Ground state of a quantum tree with five Dirichlet ends

The wires are AD, EG, EH, HK, GO of length 1; AB, CF, IJ, IL, FO, GO, IO of length 2; AC, CE, FI, HO of length 4. On each, the Hamiltonian is −d²/dx². At an end marked O, ψ = 0. At the vertices A to L, ψ is continuous and its outgoing slopes add up to zero. Bound the lowest level λ₁.

Bounds are rounded outwards (lower ones down, upper ones up), and the tabulated energies are rounded up. Gaps come from the printed bounds.

The total length is 35, and cutting AB, AC, AD, HK, IJ or IL would isolate a part from O, so rearrangement onto an interval with one free end gives λ₁ ≥ π²/4900 ≥ 0.00201.

The torsion function w solves −w″ = 1. Its vertex values, named after the vertices, obey Σ(own − neighbour's)/ℓ = Σℓ/2, summed over a vertex's wires, of lengths ℓ:

7A − 2B − C − 4D = 14
−A + B = 2
−A + 4C − E − 2F = 20
−2A + 2D = 1
−C + 9E − 4G − 4H = 12
−2C + 5F − I = 16
−2E + 5G = 4
−4E + 9H − 4K = 12
−F + 7I − 2J − 2L = 20
−I + J = 2
−2H + 2K = 1
−I + L = 2

So (A, B, C, D, E, F, G, H, I, J, K, L) = (3500, 3640, 2100, 3535, 940, 1280, 432, 948, 1080, 1220, 983, 1220)/70.

wire | ℓ | w, with x from the first end | maximum | ∫w | ∫w²
AB | 2 | 50 + 2x − x²/2 | 52 at B | 308/3 | 5270.9
AC | 4 | 50 − 3x − x²/2 | 50 at A | 496/3 | 6968.5
AD | 1 | 50 + x − x²/2 | 101/2 at D | 151/3 | 2533.5
CE | 4 | 30 − 15x/7 − x²/2 | 30 at C | 1936/21 | 2217.7
CF | 2 | 30 − 34x/7 − x²/2 | 30 at C | 1028/21 | 1221.1
EG | 1 | 94/7 − 473x/70 − x²/2 | 94/7 at E | 9.9 | 102.1
EH | 1 | 94/7 + 43x/70 − x²/2 | 13.62 at x = 43/70 | 13.6 | 184.1
FI | 4 | 128/7 + 9x/7 − x²/2 | 19.11 at x = 9/7 | 1528/21 | 1327.7
HK | 1 | 474/35 + x − x²/2 | 14.04 at K | 13.9 | 192.6
IJ | 2 | 108/7 + 2x − x²/2 | 122/7 at J | 704/21 | 562.6
IL | 2 | 108/7 + 2x − x²/2 | 122/7 at L | 704/21 | 562.6
FO | 2 | 128/7 − 57x/7 − x²/2 | 128/7 at F | 398/21 | 235.4
GO | 2 | 216/35 − 73x/35 − x²/2 | 216/35 at G | 6.8 | 29.8
GO | 1 | 216/35 − 397x/70 − x²/2 | 216/35 at G | 3.2 | 13.2
HO | 4 | 474/35 − 97x/70 − x²/2 | 474/35 at H | 32.4 | 325.3
IO | 2 | 108/7 − 47x/7 − x²/2 | 108/7 at I | 338/21 | 169.2

For a positive function, the least value of −w″/w is a lower bound (Barta), so λ₁ ≥ 1/max w ≥ 0.01923. As a trial state, w gives λ₁ ≤ ∫w/∫w² ≈ 714.1/21916, at most 0.03259.

Grounding one more vertex (ψ = 0 there) gives a lowest level of at most λ₂. The new torsion function peaks at 14.97 for A, 16.69 for B, 22 for C, 15.31 for D, 686/15 for E, 1124/29 for F, 1246/25 for G, 48.35 for H, 48.85 for I, 50.49 for J, 49.74 for K and 50.49 for L. With A grounded it has B = 2, C = 780/61, D = 1/2, E = 3984/427, F = 4658/427, G = 9676/2135, H = 21914/2135, I = 5538/427, J = 6392/427, K = 45963/4270, L = 6392/427 and peaks at J and at L, so Barta gives λ₂ ≥ 0.0668.

With more digits, the energy of w is 714.088/21916.4 ≈ 0.032582, and its variance is 35/21916.4 − 0.032582² ≈ 0.0005354. Temple's bound is 0.032582 − 0.0005354/(0.0668 − 0.032582), so λ₁ ≥ 0.01693, no better than Barta's 0.01923. Each further step solves −v″ = w and replaces w by v. The table gives its energy and variance, and Temple's bound both with λ₂ ≥ 0.0668 and with λ₂ ≥ 0.0902, which an exact count of levels proves.

step | upper | variance | lower, with 0.0668 | with 0.0902 | smaller gap/upper | time so far
1 | 0.03259 | 0.0005354 | 0.01693 | 0.02329 | 29% | <1 ms
2 | 0.028261 | 2.69×10⁻⁵ | 0.02756 | 0.02782 | 1.6% | 3 ms
3 | 0.027904 | 2.26×10⁻⁶ | 0.027845 | 0.027867 | 0.13% | 5 ms
4 | 0.0278721 | 2.03×10⁻⁷ | 0.0278668 | 0.0278688 | 0.012% | 7 ms